Ground-state bootstrap of two planar rotors with gear-like coupling

The angles φⱼ have period 2π, and nⱼ = −i ∂/∂φⱼ has no cut-off. H = n₁² + n₂² + V, with
  V = 4 cos φ₁ + 4 cos φ₂ − 6 cos 2φ₁ − 0.5 cos(φ₁ + φ₂) − 6 cos 2φ₂.
Bound the ground energy E₀ on both sides.

Bounds, including derived ones, are rounded outwards (lower ones down, upper ones up). Gaps come from the printed numbers.

The ground state is invariant under (φ₁, φ₂) → (−φ₁, −φ₂) and (φ₁, φ₂) → (φ₂, φ₁). For an angle θ, write i[H, θ] = 2κm with [θ, m] = i, and V′ = i[m, V]. The stationarity of m sin tθ is the recursion 2κt⟨m cos tθ m⟩ = ⟨V′ sin tθ⟩ − ½κt³⟨cos tθ⟩. For instance, at t = 1:
  θ = 2φ₁: κ = 4, m = 0.5n₁, V′ = −2 sin φ₁ + 6 sin 2φ₁ + 0.25 sin(φ₁ + φ₂)
    ⟨m cos θ m⟩ = (24 − 8⟨cos φ₁⟩ − 16⟨cos 2φ₁⟩ + ⟨cos(φ₁ − φ₂)⟩ + 8⟨cos 3φ₁⟩ − 24⟨cos 4φ₁⟩ − ⟨cos(3φ₁ + φ₂)⟩)/64
  θ = φ₁ + φ₂: κ = 2, m = 0.5n₁ + 0.5n₂, V′ = −2 sin φ₁ − 2 sin φ₂ + 6 sin 2φ₁ + 0.5 sin(φ₁ + φ₂) + 6 sin 2φ₂
    ⟨m cos θ m⟩ = (1 − 4⟨cos φ₁⟩ − 4⟨cos φ₂⟩ − 4⟨cos(φ₁ + φ₂)⟩ + 24⟨cos(φ₁ − φ₂)⟩ + 4⟨cos(2φ₁ + φ₂)⟩ + 4⟨cos(φ₁ + 2φ₂)⟩ − 12⟨cos(3φ₁ + φ₂)⟩ − ⟨cos(2φ₁ + 2φ₂)⟩ − 12⟨cos(φ₁ + 3φ₂)⟩)/16
  θ = φ₁: κ = 1, m = n₁, V′ = −4 sin φ₁ + 12 sin 2φ₁ + 0.5 sin(φ₁ + φ₂)
    ⟨m cos θ m⟩ = −1 + 2.75⟨cos φ₁⟩ + 0.125⟨cos φ₂⟩ + ⟨cos 2φ₁⟩ − 3⟨cos 3φ₁⟩ − 0.125⟨cos(2φ₁ + φ₂)⟩

For a real periodic F, H is the local energy ε = (H exp F)/exp F plus a positive form in the operators ∂ⱼ − ∂ⱼF. Take
  F = −3.5 cos φ₁ − 3.5 cos φ₂
  ∂₁F = 3.5 sin φ₁
  ∂₂F = 3.5 sin φ₂
  ε = −12.25 + 0.5 cos φ₁ + 0.5 cos φ₂ + 0.125 cos 2φ₁ − 0.5 cos(φ₁ + φ₂) + 0.125 cos 2φ₂
A sum of squares proves ε ≥ −13.501, so E₀ ≥ −13.501.

At level L, an operator O combines products of up to L of V's exponentials, and of up to L − 1 with one nⱼ. Every state has ⟨O†O⟩ ≥ 0, and the ground state is stationary and has ⟨O†[H, O]⟩ ≥ 0 too. The least and greatest ⟨H⟩ that they allow bound E₀, by exactly checked semidefinite duals. The gap is from the lower bound to the best trial energy, relative to the zero-point energy, E₀ − min V ≈ 7.08.

L | operators | lower, from ⟨O†O⟩ alone | lower | upper | gap | seconds
1 | 13 | −13.4226 | −13.4224 | none | 2.1×10⁻⁴ | 0.1
2 | 59 | −13.4209222 | −13.4209175 | 1.21 | 4.0×10⁻⁷ | 1

Trial states give E₀ ≤ −13.42059 (a product state) and E₀ ≤ −13.4209147 (all |nⱼ| ≤ 15).

The constraints bound other means too. The last two columns are uncertified.

mean of | certified at level 2, with ⟨H⟩ ≤ the trial energy | an optimum of ⟨O†O⟩ ≥ 0 at level 1 | product state
cos(φ₁ + φ₂) | [0.85989, 0.85991] | 0.86 | 0.86
cos 2φ₁ | [0.73879, 0.73880] | 0.74 | 0.74
cos φ₁ | [−0.92661, −0.92660] | −0.93 | −0.93
n₁² | [1.64370, 1.64373] | 1.64 | 1.64
n₁n₂ | [0.01628, 0.01630] | 0.016 | 0 within 10⁻⁴

O = −sin φ₁ + sin φ₂ − 0.2 sin 2φ₁ + 0.2 sin 2φ₂ has zero mean, ⟨O[H, O]⟩ ≤ 0.799 and ⟨O²⟩ ≥ 0.123, so E₁ − E₀ ≤ 6.496 (diagonalization gives 6.457). The harmonic approximation min V + ½Σω, with min V ≈ −20.5 and ω ≈ 7.48, 7.62, gives −12.95, which is provably too high.